Free energy of the spin-1 Ising ferromagnet in a field on the bilayer Lieb lattice

The infinite bilayer Lieb lattice has sites A to F in each cell (x,y). The bonds are A–B, A–C, A–C(−1,0), A–E, A–E(0,−1), B–D, B–D(−1,0), B–F, B–F(0,−1), C–D, E–F and their translates, where a bare letter means cell 0. Each site has a spin σ = +1, 0 or −1. The Boltzmann weight has a factor (3/2)^(σᵢσⱼ) for each bond and (4/3)^σᵢ for each site. Z sums these weights on a box of N sites with free boundaries. Bound p = lim (ln Z)/N, which is −βf per site.

Bounds are rounded outwards (lower ones down, upper ones up). Gaps and percentages come from the printed numbers.

Give the states +, 0, − independent probabilities (25/31, 5/31, 1/31) on A and B; (5/7, 3/14, 1/14) on C, D, E and F. By Gibbs–Bogoliubov, p is at least any state's entropy plus its mean log weight, here 0.6988 + 0.9012 ln(3/2) + 0.6866 ln(4/3), so p ≥ 1.2617.

Order the sites by y, then x, then letter, and write the weight as a product of one factor W per site, which depends on that site and on a few earlier ones, its shield. Summing over the last site turns its W into a number R(shield), and so on backwards, so each site multiplies Z by between min R and max R. Moving a positive factor from some sites in one W to their translates in another leaves p unchanged, and can make R more even. Each site is numbered 0, and its shield 1, 2, … is the first k of its list, but always includes those before the semicolon, with which it interacts.
A: C(−1,0), E(0,−1); D(−1,0), F(0,−1), E(1,−1), F(1,−1)
B: A, D(−1,0), F(0,−1); F(1,−1), E(1,−1), F(−1,0)
C: A; E(1,−1), B, F(1,−1), E(2,−1), F(2,−1)
D: C, B; F(1,−1), E(1,−1), F(2,−1), E(2,−1)
E: A; B, E(−1,0), F(−1,0), E(−2,0), C
F: E, B; F(−1,0), E(−1,0), F(−2,0), D

With nothing moved, only the sites that interact with site 0 matter.
A: W = (3/2)^(σ₀σ₁ + σ₀σ₂) · (4/3)^σ₀, so R(++) = 3 + 1 + 1/3 = 13/3, R(+0) = R(0+) = 2 + 1 + 1/2 = 7/2, R(+−) = R(00) = R(−+) = 4/3 + 1 + 3/4 = 37/12, R(0−) = R(−0) = 8/9 + 1 + 9/8 = 217/72, R(−−) = 16/27 + 1 + 27/16 = 1417/432.
B: W = (3/2)^(σ₀σ₁ + σ₀σ₂ + σ₀σ₃) · (4/3)^σ₀. The 27 sums run from R(+−−) = 0.889 + 1 + 1.125 = 3.014 to R(+++) = 4.500 + 1 + 0.222 = 5.722.
C: W = (3/2)^(σ₀σ₁) · (4/3)^σ₀, so R(+) = 2 + 1 + 1/2 = 7/2, R(0) = 4/3 + 1 + 3/4 = 37/12, R(−) = 8/9 + 1 + 9/8 = 217/72.
D: W = (3/2)^(σ₀σ₁ + σ₀σ₂) · (4/3)^σ₀, so R(++) = 3 + 1 + 1/3 = 13/3, R(+0) = R(0+) = 2 + 1 + 1/2 = 7/2, R(+−) = R(00) = R(−+) = 4/3 + 1 + 3/4 = 37/12, R(0−) = R(−0) = 8/9 + 1 + 9/8 = 217/72, R(−−) = 16/27 + 1 + 27/16 = 1417/432.
E: W = (3/2)^(σ₀σ₁) · (4/3)^σ₀, so R(+) = 2 + 1 + 1/2 = 7/2, R(0) = 4/3 + 1 + 3/4 = 37/12, R(−) = 8/9 + 1 + 9/8 = 217/72.
F: W = (3/2)^(σ₀σ₁ + σ₀σ₂) · (4/3)^σ₀, so R(++) = 3 + 1 + 1/3 = 13/3, R(+0) = R(0+) = 2 + 1 + 1/2 = 7/2, R(+−) = R(00) = R(−+) = 4/3 + 1 + 3/4 = 37/12, R(0−) = R(−0) = 8/9 + 1 + 9/8 = 217/72, R(−−) = 16/27 + 1 + 27/16 = 1417/432.
Hence, rounding outwards, 217/72 × 3.013 × 217/72 × 217/72 × 217/72 × 217/72 ≤ e^(6p) ≤ 13/3 × 5.723 × 7/2 × 13/3 × 7/2 × 13/3, and 1.103 ≤ p ≤ 1.442.

At k = 1, move factors from 1 of A to 0 of C; 2 of A to 0 of E; 1 of B to 0 of A; 3 of B to 0 of F; 1 of C to 0 of A; 2 of D to 0 of B; 1 of D to 0 of C; 1 of E to 0 of A; 2 of F to 0 of B and 1 of F to 0 of E.
A: W = (3/2)^(σ₀σ₁ + σ₀σ₂) · (4/3)^σ₀ · (6/7)^(−2σ₀ + σ₁ + σ₂) · (8/7)^σ₀, so R(++) = 3.429 + 0.735 + 0.157 = 4.321, R(+0) = R(0+) = 2.6667 + 0.8571 + 0.2755 ≈ 3.799, R(+−) = R(00) = R(−+) = 2.074 + 1 + 0.482 = 3.556, R(0−) = R(−0) = 1.613 + 1.167 + 0.844 = 3.624, R(−−) = 1.2547 + 1.3611 + 1.4766 ≈ 4.092.
B: W = (3/2)^(σ₀σ₁ + σ₀σ₂ + σ₀σ₃) · (4/3)^σ₀ · (6/7)^(σ₁ + σ₃) · (13/12)^σ₀ · (9/8)^σ₀. The 27 sums run from R(+−0) = 1.393 + 0.857 + 0.527 = 2.777 to R(+++) = 4.029 + 0.735 + 0.134 = 4.898.
C: W = (3/2)^(σ₀σ₁) · (4/3)^σ₀ · (7/6)^σ₀ · (7/8)^σ₁ · (13/12)^σ₀, so R(+) = 2.212 + 0.875 + 0.346 = 3.433, R(0) = 1.6852 + 1 + 0.5934 ≈ 3.279, R(−) = 1.284 + 1.143 + 1.017 = 3.444.
D: W = (3/2)^(σ₀σ₁ + σ₀σ₂) · (4/3)^σ₀ · (12/13)^(σ₁ + σ₂), so R(++) = 2.556 + 0.852 + 0.284 = 3.692, R(+0) = R(0+) = 1.846 + 0.923 + 0.462 = 3.231, R(+−) = R(00) = R(−+) = 1.333 + 1 + 0.750 = 3.083, R(0−) = R(−0) = 0.963 + 1.083 + 1.219 = 3.265, R(−−) = 0.6955 + 1.1736 + 1.9805 ≈ 3.850.
E: W = (3/2)^(σ₀σ₁) · (4/3)^σ₀ · (7/6)^(σ₀ − σ₁) · (9/8)^σ₀, so R(+) = 9/4 + 6/7 + 16/49 = 673/196, R(0) = 7/4 + 1 + 4/7 = 93/28, R(−) = 49/36 + 7/6 + 1 = 127/36.
F: W = (3/2)^(σ₀σ₁ + σ₀σ₂) · (4/3)^σ₀ · (7/6)^σ₀ · (8/9)^(σ₁ + σ₂), so R(++) = 2.765 + 0.790 + 0.226 = 3.781, R(+0) = R(0+) = 2.074 + 0.889 + 0.381 = 3.344, R(+−) = R(00) = R(−+) = 1.55556 + 1 + 0.64286 ≈ 3.198, R(0−) = R(−0) = 1.16667 + 1.12500 + 1.08482 ≈ 3.376, R(−−) = 0.8750 + 1.2656 + 1.8306 ≈ 3.971.
Hence, rounding outwards, 3.556 × 2.777 × 3.278 × 3.083 × 93/28 × 3.198 ≤ e^(6p) ≤ 4.321 × 4.898 × 3.445 × 3.850 × 127/36 × 3.972, and 1.161 ≤ p ≤ 1.380.

Next, arbitrary moved factors are optimized for each side separately, the lower one by a local search. The upper bound is then the Markov entropy decomposition, which replaces the entropy per site by that of a site given its shield. Gaps are relative to Δ = p − 1.0986, the gain over uniformly random states, which is 0.183 at the midpoint of the best bounds.
k | shield states | p ≥ | p ≤ | gap/Δ | time
1 | 60 | 1.272 | 1.318 | 25% | 0.2 s
2 | 72 | 1.275 | 1.305 | 16% | 0.3 s
3 | 162 | 1.278 | 1.291 | 7.1% | 0.3 s
4 | 486 | 1.2810 | 1.2833 | 1.3% | 0.8 s
5 | 1,458 | 1.2814 | 1.2825 | 0.60% | 3 s
6 | 4,374 | 1.28161 | 1.28186 | 0.14% | 32 s

The Bethe approximation, 1.28093, lies 0.37% of Δ below the best lower bound. At k = 4, the upper bound is 1.442 with nothing moved, 1.3174 with one-site factors, 1.2843 with pairs, 1.2834 with triples and 1.2833 with four-site factors, as with all factors.

The local distribution that attains the k = 6 upper bound has, uncertified, ⟨σᵢσⱼ⟩ = 0.471 and ⟨σᵢ⟩ = 0.614, against 0.492 and 0.687 in the product state. With the weight (4/3)^(σᵢ) changed to w^(σᵢ), w = 200/153 gives p ≤ 1.26991 and w = 34/25 gives p ≤ 1.29420. As p is convex in ln w, with slope ⟨σᵢ⟩, chords to p ≥ 1.28161 prove 0.590 ≤ ⟨σᵢ⟩ ≤ 0.636, averaged over sites.